A band-filling lower bound for the infinite-U Hubbard model on the Shastry–Sutherland lattice at n = 1/2

Spin-½ electrons move on an infinite two-dimensional lattice with sites A, B, C and D in each cell, and the operators c are projected so that no site is doubly occupied. Each cell's bonds, with the far end's cell offset in brackets, are of two types:
  α (sides): A–B, A–C, B–D, C–D, B–A(1,0), D–C(1,0), C–A(0,1), D–B(0,1), with t = −1
  β (dimers): A–D, B–C(1,−1), with t = −0.7
Each site has five bonds.

  H = −Σ_bonds t T_ij,

with T_ij = Σ_σ (c†_iσ c_jσ + h.c.) and n_i = n_i↑ + n_i↓. There are n = 1/2 electrons per site, or 2 per cell, and e is the ground-state energy per site. How well does Pauli's principle for the projected operators bound e?

Bounds are rounded outwards (lower ones down, upper ones up), and a tiny safety margin can shift even round values. Gaps and percentages come from the printed numbers.

All sites are equivalent, so a ground state averaged over lattice symmetries and spin rotations has ⟨n_iσ⟩ = 1/4. The projected operators obey {c_iσ, c†_jσ} = δ_ij (1 − n_i,−σ), so a level ε of the hopping matrix holds at most 3/4 of an electron of each spin. For any μ,
  e ≥ 0.5μ + 2 avg f(ε), with f = min(0, τ) and τ = (3/4)(ε − μ),
where avg is the mean over the levels.

At wave vector k the levels solve ε⁴ − (8.98 + 4 cos k₁ + 4 cos k₂)ε² − (5.6 + 5.6 cos k₁ + 5.6 cos k₂ + 2.8 cos(k₁ + k₂) + 2.8 cos(k₁ − k₂))ε + 4.2401 − 1.96 cos k₁ − 1.96 cos k₂ + 2 cos 2k₁ − 5.96 cos(k₁ + k₂) − 5.96 cos(k₁ − k₂) + 2 cos 2k₂ = 0. Let w sum the products of t over the walks of j steps from A to each site. By j:
    1: −1 on B(−1,0), C(0,−1), B, C; −0.7 on D. Σw² = 4.49.
    2: 4.49 on A; 2 on D(−1,−1), D(−1,0), D(0,−1), D; 1 on A(−1,0), A(0,−1), A(0,1), A(1,0); 0.7 on B(−1,0), B(−1,1), C(0,−1), B, C, B(0,1), C(1,−1), C(1,0). Σw² = 44.0801.
    3: −9.98 on 4 sites; −5.943 on D; −4.2 on A; −3.49 on 4 sites; −3 on 4 sites; −2.8 on D(−1,0), D(0,−1); −2.1 on 4 sites; −1.4 on 5 sites; −1 on 4 sites; −0.7 on 4 sites. Σw² ≈ 585.16.
    4: 44.0801 on A; 29.88 on D; 27.92 on D(−1,0), D(0,−1); 26.94 on D(−1,−1); 18.94 on 4 sites; 17.486 on 4 sites; 13.286 on 4 sites; 6.98 on 4 sites; 5.96 on D(0,1), D(1,0); 5.6 on 4 sites; 4.98 on D(−1,1), D(1,−1); 4.2 on 4 sites; 4 on 4 sites; 2.8 on 4 sites; 1.4 on 8 sites; 1 on 4 sites; 0.98 on D(1,1). Σw² ≈ 9112.2.
The moment M_j = avg ε^j is (−1)^j w at the start, and M_2j = Σw². These and longer walks give M_1 = 0, M_2 = 4.49, M_3 = 4.2, M_4 = 44.0801, M_5 = 90.86, M_6 ≈ 585.16, M_7 ≈ 1736.4 and M_8 ≈ 9112.2. Numbers marked ≈ are rounded from exact fractions, which the later steps use.

A site's |t| add up to 4.7, so x = ε/4.7 lies in [−1, 1], and any polynomial p(x) ≤ f there gives a bound. It suffices that p ≤ 0 and p ≤ τ, which exact root isolation confirms. The mean of x^j is M_j/4.7^j, shown rounded where it is long.
  μ = −0.8: τ = 0.75ε + 0.6, p = −1.828x² + 1.14x − 0.178, and −0.4 + 2(−0.178 − 1.828 × 0.20326) gives e ≥ −1.4992.
  μ = −1.5: τ = 0.75ε + 1.125, p = −1.293x⁴ + 2.127x³ − 0.983x² + 0.089x − 0.003, and −0.75 + 2(−0.003 − 0.983 × 0.20326 + 2.127 × 0.040453 − 1.293 × 0.090334) gives e ≥ −1.2172.
  μ = −1.4: τ = 0.75ε + 1.05, p = 1.879x⁶ − 2.001x⁵ − 2.08x⁴ + 3.211x³ − 1.036x² + 0.027x − 0.002, and −0.7 + 2(−0.002 − 1.036 × 0.20326 + 3.211 × 0.040453 − 2.08 × 0.090334 − 2.001 × 0.039617 + 1.879 × 0.054286) gives e ≥ −1.1957.
For the last, with each entry rounded from its exact value:
ε | τ | f | p
−4.7 | −2.475 | −2.475 | −2.476
−3.525 | −1.594 | −1.594 | −1.808
−2.35 | −0.713 | −0.713 | −0.714
−1.175 | 0.169 | 0 | −0.129
0 | 1.050 | 0 | −0.002
1.175 | 1.931 | 0 | −0.019
2.35 | 2.813 | 0 | −0.009
3.525 | 3.694 | 0 | −0.008
4.7 | 4.575 | 0 | −0.002

Upper bounds come from trial states. Uncorrelated sites, filled at random, have energy 0. A Fermi sea with one fixed spin direction on each site (a net spin of 0.25 per site) gives e ≤ −0.8812. Separate strips holding 17/20 of the bonds, in matrix-product states of bond dimension 50, give e ≤ −0.8079. A gap is the distance from a lower bound to −0.8812, relative to the energy 0.8812 gained over the uncorrelated sites.

Higher degrees use longer walks:
highest degree allowed | μ | lower bound | gap | seconds
2 | −0.8 | −1.4992 | 70% | 0.1
4 | −1.5 | −1.2172 | 38% | 0.1
6 | −1.4 | −1.1957 | 36% | 0.1
8 | −1.21 | −1.1600 | 32% | 0.2
12 | −1.32 | −1.1315 | 28% | 0.3
16 | −1.22 | −1.1194 | 27% | 0.3
24 | −1.2 | −1.1108 | 26% | 0.6

Without the projection, the degree-24 bound on the free band is −1.2445, a gap of 41%. The table's last row closes 37% of that.

Anderson's bound instead spreads one cell of H − μN over equivalent terms of an operator h on the sites A00 B00 C00 D00 B01 C10, numbered from 1, and takes its lowest level over all particle numbers. Sites are named by position, so B10 is site B of cell (1,0). The best weights, at μ = −0.33, round to
  h = 1.74(T_12 + T_13)/2 + 3.61(T_24 + T_34)/2 + 2.65(T_45 + T_46)/2 + 1.06 T_14 + 0.34 T_56 + 0.36 n_1 + 0.17(n_2 + n_3)/2 + 0.43 n_4 + 0.36(n_5 + n_6)/2.
With 0, 1, 2, … electrons the lowest levels are about 0.00, −2.84, −3.60, −3.720, −3.65, −2.75, 1.32. The proved minimum gives e ≥ [−3.7198 − 0.33 × 2]/4 ≥ −1.0950. A separate certificate, not shown, has less rounded coefficients, and its own minimum over all particle numbers gives −1.0943.
Below, n varies, and new upper bounds are from mean-field states.
n | no projection | degree 24 | cluster | upper bound
1/8 | −0.3914 | −0.3896 | −0.4126 | −0.3615
1/4 | −0.7288 | −0.7132 | −0.7531 | −0.6171
1/2 | −1.2445 | −1.1108 | −1.0943 | −0.8812
3/4 | −1.5740 | −1.1187 | −0.9390 | −0.7482
7/8 | −1.6906 | −0.7933 | −0.5876 | −0.4725
The cluster beats the degree-24 bound at n = 1/2, 3/4 and 7/8.

Result: −1.0943 ≤ e ≤ −0.8812, a gap of 24%. The lower bound comes from the separate certificate for the cluster.